Effective mass along ∇z from the ground state's density, in a tetragonal lattice with space group P4₂/nmc

In the infinite continuum, H = −∇² + (∇²√ρ)/√ρ has ground state √ρ, where

ρ = 1 + 0.3 C₁ − 0.3 C₂
C₁ = sin x sin z − sin y sin z
C₂ = sin x sin 2z + sin y sin 2z

The coordinates are the phases of the reciprocal basis vectors, in which ∇² = ∂x² + ∂y² + 0.25∂z². For small k along ∇z the lowest band is φ|k|². Bound φ = m/m*, which is also a mean-field condensate's superfluid fraction at this density.

Bounds are rounded outwards (lower ones down, upper ones up). Percentages come from the printed numbers.

For periodic u, the state √ρ exp(iκ(z + u)) has energy κ²J, where J = ⟨ρ|∇(z + u)|²⟩ is a mean over the cell. The best u is exact to order κ², so φ = min J/0.25. Subdividing the cell proves 0.39 ≤ ρ ≤ 1.61, so φ ≥ 0.39. By Cauchy–Schwarz, any conserved current also gives a lower bound. A uniform one gives φ ≥ 1/⟨1/ρ⟩ ≥ 0.89, and straight streamlines (Leggett) the mean of each line's harmonic mean, φ ≥ 0.90. At fixed z, ρ averages to 1, so no u(z) improves on φ ≤ 1.

Any u has a residual r = ∇·ρ∇(z + u), and correcting it would lower J by exactly ⟨r (−∇·ρ∇)⁻¹ r⟩. Replacing ρ there by its extremes puts the minimum between J − R/0.39 and J − R/1.61, where R = ⟨r (−∇²)⁻¹ r⟩. These ten waves are needed, with −∇²f = tf:

wave | t | mean square
f₁ = sin x cos z − sin y cos z | 1.25 | 1/2
f₂ = sin x cos 2z + sin y cos 2z | 2 | 1/2
f₃ = sin 2z | 1 | 1/2
f₄ = sin x sin y sin 2z | 3 | 1/8
f₅ = sin 4z | 4 | 1/2
f₆ = cos 2x sin z − cos 2y sin z | 4.25 | 1/2
f₇ = cos 2x sin 2z + cos 2y sin 2z | 5 | 1/2
f₈ = sin x sin y sin 4z | 6 | 1/8
f₉ = cos 2x sin 3z − cos 2y sin 3z | 6.25 | 1/2
f₁₀ = cos 2x sin 4z + cos 2y sin 4z | 8 | 1/2

∇z·∇C₁ = 0.25 f₁ and ∇z·∇C₂ = 0.5 f₂. So u = 0 has r = 0.075 f₁ − 0.15 f₂ and R = 0.075²×(1/2)/1.25 + 0.15²×(1/2)/2 ≈ 0.007875, giving 0.919 ≤ φ ≤ 0.981. Next vary u in f₁ and f₂.

−∇·(C₁∇f₁) = (1/4) f₃ − (3/2) f₄ − (5/8) f₇
−∇·(C₂∇f₁) = −(7/16) f₆ − (11/16) f₉
−∇·(C₁∇f₂) = (5/8) f₆ − (7/8) f₉
−∇·(C₂∇f₂) = f₅ + 3 f₈ − f₁₀

With coefficients c₁ and c₂, J = 0.25 − 0.075 c₁ + 0.15 c₂ + 0.625 c₁² + c₂². Near its minimum, u = 0.06 f₁ − 0.075 f₂ has J ≈ 0.242125 and
r = −0.0045 f₃ + 0.027 f₄ − 0.0225 f₅ + 0.0061875 f₆ + 0.01125 f₇ − 0.0675 f₈ − 0.0320625 f₉ + 0.0225 f₁₀.
Then R ≈ 0.000330 (its largest parts being 29% from f₈, 25% from f₉ and 19% from f₅), so 0.9651 ≤ φ ≤ 0.9677. The best u has the symmetry of ∇z·∇ρ, and all such waves up to a cutoff give:

symmetrized waves in u | J/0.25 ≤ | φ ≥ | φ ≤ | width/(1 − φ) | time
4 with t ≤ 2 | 0.9685 | 0.9651 | 0.9677 | 7.9% | 1 ms
11 with t ≤ 5 | 0.9681 | 0.9657 | 0.9675 | 5.5% | 5 ms
25 with t ≤ 10 | 0.967049 | 0.966957 | 0.967027 | 0.21% | 2 ms
57 with t ≤ 18 | 0.9670103 | 0.9670029 | 0.9670085 | 0.017% | 6 ms
126 with t ≤ 33 | 0.96700692 | 0.96700668 | 0.96700686 | 0.00055% | 8 ms

So 1.03411882 ≤ m*/m ≤ 1.03411902. Second order in ρ − 1 gives 1 − 0.007875/0.25, which is provably too high, by about 4.5% of 1 − φ. Along ∇x, φ lies in [0.9692, 0.9693], so that direction is lighter.

Changing the modulation gives:

ρ | second order | certified φ
1 + 0.15 C₁ − 0.15 C₂ | 0.9921 | [0.9920, 0.9921]
1 − 0.3 C₂ | 0.9775 | [0.9766, 0.9767]
1 + 0.3 C₁ | 0.9910 | [0.9907, 0.9908]